Delsarte–Yudin bounds for 125 particles on the sphere S⁴ with the Gaussian core exp(−3r²)

N = 125 classical particles lie on the unit sphere in ℝ⁵, and r is the chord between two. The energy E sums exp(−3r²) over all 7750 pairs, and E₀ is its minimum.

Bounds are rounded outwards (lower ones down, upper ones up). Gaps come from the printed bounds, and shares of the gap are rounded so that they add up.

With t = x·y = 1 − r²/2, a pair has f(t) = exp(6t − 6). The zonal polynomials of S⁴ are P₁ = t, P₂ = (5t² − 1)/4, P₃ = (7t³ − 3t)/4, P₄ = (21t⁴ − 14t² + 1)/8, P₅ = (33t⁵ − 30t³ + 5t)/8, P₆ = (429t⁶ − 495t⁴ + 135t² − 5)/64, P₇ = (715t⁷ − 1001t⁵ + 385t³ − 35t)/64, … By the addition theorem, each structure factor S_k = 1 + (2/125) Σ_pairs P_k(t) is a sum of squares. For h = Σ c_k P_k,
E = 7812.5 c₀ − 62.5 h(1) + Σ_pairs (f − h) + 62.5 Σ_(k≥1) c_k S_k,
so E₀ ≥ 7812.5 c₀ − 62.5 h(1) if h ≤ f and c₁, c₂, … ≥ 0.

Where should h touch f? The uniform moments are ⟨t^j⟩ = 0, 1/5, 0, 3/35, 0, 1/21, 0, 1/33, 0, … If S₁ to S_m vanished, a particle's 124 partners would have Σ t^j = 125⟨t^j⟩ − 1 = −1, 24, −1, 68/7, −1, 104/21, −1, 92/33, −1, … up to j = m. Rule m, the Gauss or Radau quadrature for these sums, puts w partners at each root t of a polynomial. As f's derivatives are nonnegative, its Hermite interpolant there is an h ≤ f. Each has c_k ≥ 0, and proves E₀ ≥ 62.5 Σ w f. The last column is the rule's own 1 + Σ w P_(m+1)(t), which no real configuration can make negative. All entries are calculated from the unrounded t and w.
m | polynomial | t (w) | f(t) | lower bound | S_(m+1)
1 | 124t + 1 | −0.008 (124) | 0.002362 | 18 | −30
2 | (t + 1)(123t − 23) | −1 (20.38), 0.187 (103.62) | 6.144×10⁻⁶, 0.007612 | 49 | −33
3 | 119t² + 4t − 23 | −0.457 (60.77), 0.423 (63.23) | 0.0001600, 0.03139 | 124.6 | −13
4 | (t + 1)(161t² − 38t − 23) | −1 (5.97), −0.278 (70.34), 0.514 (47.7) | 6.144×10⁻⁶, 0.0004677, 0.05414 | 163.4 | −14
5 | 147t³ + 14t² − 59t − 2 | −2/3 (27.38), −0.034 (64.51), 0.605 (32.11) | 4.540×10⁻⁵, 0.002025, 0.09357 | 195.9 | −6.5
6 | (t + 1)(399t³ − 77t² − 133t + 11) | −1 (2.26), −0.532 (37.72), 0.081 (58.22), 0.644 (25.81) | 6.144×10⁻⁶, 0.0001021, 0.004018, 0.1182 | 205.46 | −5.9
7 | 315t⁴ + 84t³ − 182t² − 28t + 11 | −0.786 (12.38), −0.345 (42.42), 0.191 (48.16), 0.673 (21.04) | 2.219×10⁻⁵, 0.0003125, 0.007807, 0.1408 | 209.458 | −1.7
8 | (t + 1)(363t⁴ + 36t³ − 198t² − 12t + 11) | −1 (0.75), −0.715 (16.57), −0.284 (41.86), 0.220 (44.76), 0.679 (20.05) | 6.144×10⁻⁶, 3.404×10⁻⁵, 0.0004519, 0.009286, 0.1458 | 209.883 | 1.9
At m = 9, 132t⁵ + 231t⁴ − 36t³ − 126t² − 8t + 7 has a root outside (−1, 1). Rule 8 has S₁₀ = 7.1, S₁₁ = −1.7, S₁₂ = −1.9, S₁₃ = 1.1, S₁₄ = 2.1.

For an explicit h of degree 7, round the nodes to −0.8, −0.8, −0.3, −0.3, 0.2, 0.2, 0.7, 0.7 (doubled where h is tangent). Calculated unrounded and shown to 6 decimals, f's divided differences are
order 0: 0.00002, 0.00002, 0.00041, 0.00041, 0.00823, 0.00823, 0.165299, 0.165299
order 1: 0.000122, 0.000779, 0.002458, 0.01564, 0.049378, 0.314138, 0.991793
order 2: 0.001313, 0.003359, 0.026363, 0.067477, 0.52952, 1.35531
order 3: 0.004094, 0.023004, 0.082227, 0.462043, 1.651581
order 4: 0.01891, 0.059224, 0.379815, 1.189538
order 5: 0.040314, 0.213728, 0.809723
order 6: 0.115609, 0.39733
order 7: 0.187814
h = 0.00002 + 0.000122(t + 0.8) + 0.001313(t + 0.8)² + 0.004094(t + 0.8)²(t + 0.3) + 0.01891(t + 0.8)²(t + 0.3)² + 0.040314(t + 0.8)²(t + 0.3)²(t − 0.2) + 0.115609(t + 0.8)²(t + 0.3)²(t − 0.2)² + 0.187814(t + 0.8)²(t + 0.3)²(t − 0.2)²(t − 0.7)
= 0.002333 + 0.01532t + 0.049712t² + 0.080887t³ + 0.074787t⁴ + 0.171407t⁵ + 0.322205t⁶ + 0.187814t⁷
= 0.034028 + 0.119254 P₁ + 0.196821 P₂ + 0.214067 P₃ + 0.170119 P₄ + 0.105296 P₅ + 0.048068 P₆ + 0.016811 P₇.
Here f − h = (t + 0.8)²(t + 0.3)²(t − 0.2)²(t − 0.7)² f⁽⁸⁾(ξ)/40320 ≥ 0, h(1) = 0.904464 and E₀ ≥ 209.3.

Rule 8 violates S₁₁ ≥ 0. Linear programs go further, with h ≤ f proved in interval arithmetic.
degree | k > 8 held at S_k ≈ 0 | nearest shells t (w) with w ≥ 0.01, uncertified | lower bound | next S_k ≤ −0.002 (k ≤ 26) | seconds
11 | 11 | −0.272 (41.14), 0.223 (44.25), 0.679 (19.97) | 209.904 | S₁₂ = −3.3 | 0.05
12 | 11, 12 | −0.173 (29.41), 0.24 (41), 0.681 (19.62) | 209.966 | S₁₃ = −1.8 | 0.04
13 | 11, 12, 13 | −0.071 (22.87), 0.257 (37.18), 0.683 (19.37) | 209.998 | S₁₄ = −0.70 | 0.04
14 | 11, 12, 13, 14 | −0.033 (21.67), 0.264 (35.46), 0.683 (19.3) | 210.005 | S₁₇ = −0.22 | 0.05
26 | 11, 12, 13, 14, 17, 21 | −0.03 (21.45), 0.264 (35.35), 0.683 (19.29) | 210.006 | – | 0.07

The best of 681 numerical descents has, numerically, 64 kinds of site, with t from −0.96 to 0.764. Its verified energy gives 210.006 ≤ E₀ ≤ 210.458. Random positions average 269.10, so the correlation energy (the amount that the upper bound saves) is 58.64. Relative to the correlation energy, the gap is 328% at degree 1, 275% at 2, 146% at 3, 80% at 4, 25% at 5, 8.5% at 6, 1.7% at 7, 0.98% at 8, 0.94% at 11, 0.84% at 12, 0.78% at 13, 0.77% at 14 and 0.77% at 26.

Of the remaining gap of 0.452, Σ (f − h) supplies 30.7% (all shares are uncertified, and from unrounded values). Here the trial's pairs are assigned to the relaxed optimum's nearest shell in t:
r | partners, relaxed | partners, trial | share of gap
0.796 | 19.3 | 20.02 | 25.4%
1.213 | 35.4 | 34.94 | 4.9%
1.435 | 21.5 | 21.98 | 0.2%
1.633 | 15.3 | 14.21 | under 0.1%
1.658 | 17.2 | 17.82 | under 0.1%
1.836 | 10.7 | 8.85 | 0.1%
1.918 | 4.44 | 6 | 0.1%
1.996 | 0.27 | 0.18 | under 0.1%
The S_k supply 69.3%, with 9.7% from those that the next table leaves out. Forbidding P_k at degree 26 adds the last column to the relative gap. A 0 means zero within the solvers' tolerance.
k | c_k | relaxed S_k | trial S_k | share of gap | loss
1 | 0.120 | 0 | 2.9×10⁻⁶ | under 0.1% | 355%
2 | 0.198 | 0 | 3.1×10⁻⁵ | 0.1% | 302%
6 | 0.0530 | 0 | 0.0050 | 3.6% | 21%
7 | 0.0196 | 0 | 0.045 | 12.3% | 5.9%
8 | 0.00441 | 0 | 0.53 | 32.3% | 0.19%
9 | 0 | 3.2 | 3.4 | 0% | 0
10 | 0 | 3.8 | 2.0 | 0% | 0
11 | 0.000758 | 0 | 0.45 | 4.8% | 0.088%
12 | 0.000962 | 0 | 0.49 | 6.5% | 0.17%

No slack term can exceed the gap, so a ground state has S₁ ≤ 0.452/(62.5c₁) ≤ 0.061, or |Σx| ≤ 2.8.